The transverse-field Ising model on a polyhedron of 12 triangles and 1 hexagon, at Γ = 1.5

With Pauli matrices on 10 sites, H = C − Γ Σ Xᵢ and C = Σ J ZᵢZⱼ over 21 bonds:
J = 2 on 1–8, 4–10, 7–8, 7–10, 8–9, 9–10
J = 1 on 1–2, 1–6, 2–3, 3–4, 4–5, 5–6
J = −1 on 2–8, 2–9, 3–9, 3–10, 5–7, 5–10, 6–7, 6–8, 8–10
Bound the lowest energy E₀.

Bounds are rounded outwards (lower ones down, upper ones up), and the values g(b) are rounded down before they are summed. Errors come from the printed bounds.

C is least, −15, in 22 configurations, such as {1,4,7,9} down, which frustrates 2–3, 2–9, 3–9, 5–6, 5–7, 6–7. So −15 − 10×1.5 = −30 ≤ E₀ ≤ −15. Give each site half of its bonds' energy, of size at most ½Σ|J|. Xᵢ anticommutes with that, so E₀ ≥ −6×√(1.5² + 2²) − 2×√(1.5² + 3²) − 2×√(1.5² + 4.5²) ≥ −31.196. That ignores frustration. Sharing out only 0.35C, and bounding the rest by C's minimum, E₀ ≥ −0.65×15 − 6×√(1.5² + 0.7²) − 2×√(1.5² + 1.05²) − 2×√(1.5² + 1.575²) ≥ −27.694.

No off-diagonal element is positive, so E₀ ≥ min Hψ/ψ over configurations, for any ψ > 0 (Barta). Take ψ = r^(C/2) with r = 0.791. If flipping site i raises C by 2bᵢ, then Hψ/ψ = Σ g(bᵢ) with g(b) = −b/2 − 1.5×0.791ᵇ, which is at least −4.682 at b = 9, −3.791 at 7, −3.368 at 6, −2.965 at 5, −2.588 at 4, −2.243 at 3, −1.939 at 2, −1.687 at 1, −1.5 at 0, −1.397 at −1, −1.398 at −2, −1.531 at −3, −1.832 at −4, −2.345 at −5, −3.124 at −6, −4.243 at −7, −7.874 at −9. The worst configuration at each value of C:
C | configurations | down spins of the worst | Hψ/ψ
−15 | 22 | {1,4,7,9} | 2g(9) + 2g(4) + 2g(2) + 4g(0) ≥ −24.418
−13 | 8 | {2,4,6,8} | g(7) + 4g(4) + 2g(2) + 2g(0) + g(−1) ≥ −22.418
−11 | 48 | {1,2,3,4,7,9} | 2g(7) + g(6) + 3g(2) + 2g(0) + 2g(−2) ≥ −22.563
−9 | 16 | {2,4,8} | g(5) + 2g(4) + 4g(2) + g(0) + g(−1) + g(−2) ≥ −20.192
−7 | 102 | {1,7,9} | g(9) + g(5) + g(4) + 2g(2) + 2g(0) + 2g(−2) + g(−4) ≥ −21.741
−5 | 76 | {2,6,8} | g(7) + g(4) + 4g(2) + 2g(0) + g(−4) + g(−5) ≥ −21.312
−3 | 84 | {1,3,5,6,7} | g(6) + g(4) + g(3) + g(2) + 3g(0) + g(−2) + g(−3) + g(−4) ≥ −19.399
−1 | 128 | {2,3,6,8} | g(7) + g(4) + 2g(2) + 2g(0) + 3g(−2) + g(−7) ≥ −21.694
1 | 106 | {1,3,5} | 3g(4) + g(1) + 3g(0) + 2g(−4) + g(−7) ≥ −21.858
3 | 192 | {2,3,5,6,8} | g(7) + g(4) + 3g(0) + 4g(−2) + g(−9) ≥ −24.345
5 | 72 | {1…7} | g(6) + 2g(1) + 2g(0) + 2g(−2) + 2g(−4) + g(−6) ≥ −19.326
7 | 80 | {1,2,3,5,8} | g(2) + g(1) + 3g(0) + 4g(−2) + g(−9) ≥ −21.592
9 | 50 | {1,2,3,5} | g(4) + g(2) + 2g(0) + g(−1) + g(−2) + 2g(−4) + g(−6) + g(−7) ≥ −21.353
11 | 12 | {1,2,3,5,6,8} | g(3) + g(0) + 6g(−2) + g(−4) + g(−9) ≥ −21.837
13 | 20 | {2,3,5} | g(2) + 2g(0) + 3g(−2) + g(−4) + g(−5) + g(−6) + g(−7) ≥ −20.677
17 | 8 | {2,3,5,6} | 2g(0) + 4g(−2) + 2g(−6) + 2g(−7) ≥ −23.326
So Barta's bound is E₀ ≥ −24.418.

The eigenvector certifies −22.06577 ≤ E₀ ≤ −22.06576. It has mean X ≈ 0.64, and weight ≈ 0.62 on the 22 minima of C. Optimized Barta and Rayleigh bounds, with sizes counted after symmetry, and errors from that upper end relative to the 7.06576 that it gains below −15:
  log ψ ∝ C (1 parameter): −24.409 (33%) and −21.654 (5.8%)
  a weight per bond (7 parameters): −23.192 (16%) and −21.896 (2.4%)
  + ZᵢZⱼ at distance 2 (14 parameters): −22.553 (6.9%) and −22.017 (0.69%)
  + all ZᵢZⱼ (16 parameters): −22.538 (6.7%) and −22.019 (0.66%)
  + any function of each bᵢ (29 parameters): −22.184 (1.7%) and −22.0571 (0.12%)
Minimizing ⟨H⟩ subject only to ⟨O†O⟩ ≥ 0 needs no enumeration. It gives −22.997 (13%; 52 moments) with O spanned by 1 and single Paulis, −22.955 (13%; 133 moments) with bond ZZ too and −22.100 (0.48%; 947 moments, 0.7 s) with all bond strings.

The two simple lower bounds at other fields, each retuned, with wC shared out among the sites and the rest bounded by C's minimum:
Γ | w | anticommutation ≥ | r | Barta ≥ | E₀ ≤
0.25 | 0.05 | −17.13 | 0.631 | −16.29 | −15.80
1 | 0.25 | −23.47 | 0.75 | −20.91 | −19.14
3 | 0.7 | −40.39 | 0.8633 | −36.41 | −33.62
10 | 1 | −104.01 | 0.9518 | −102.36 | −101.00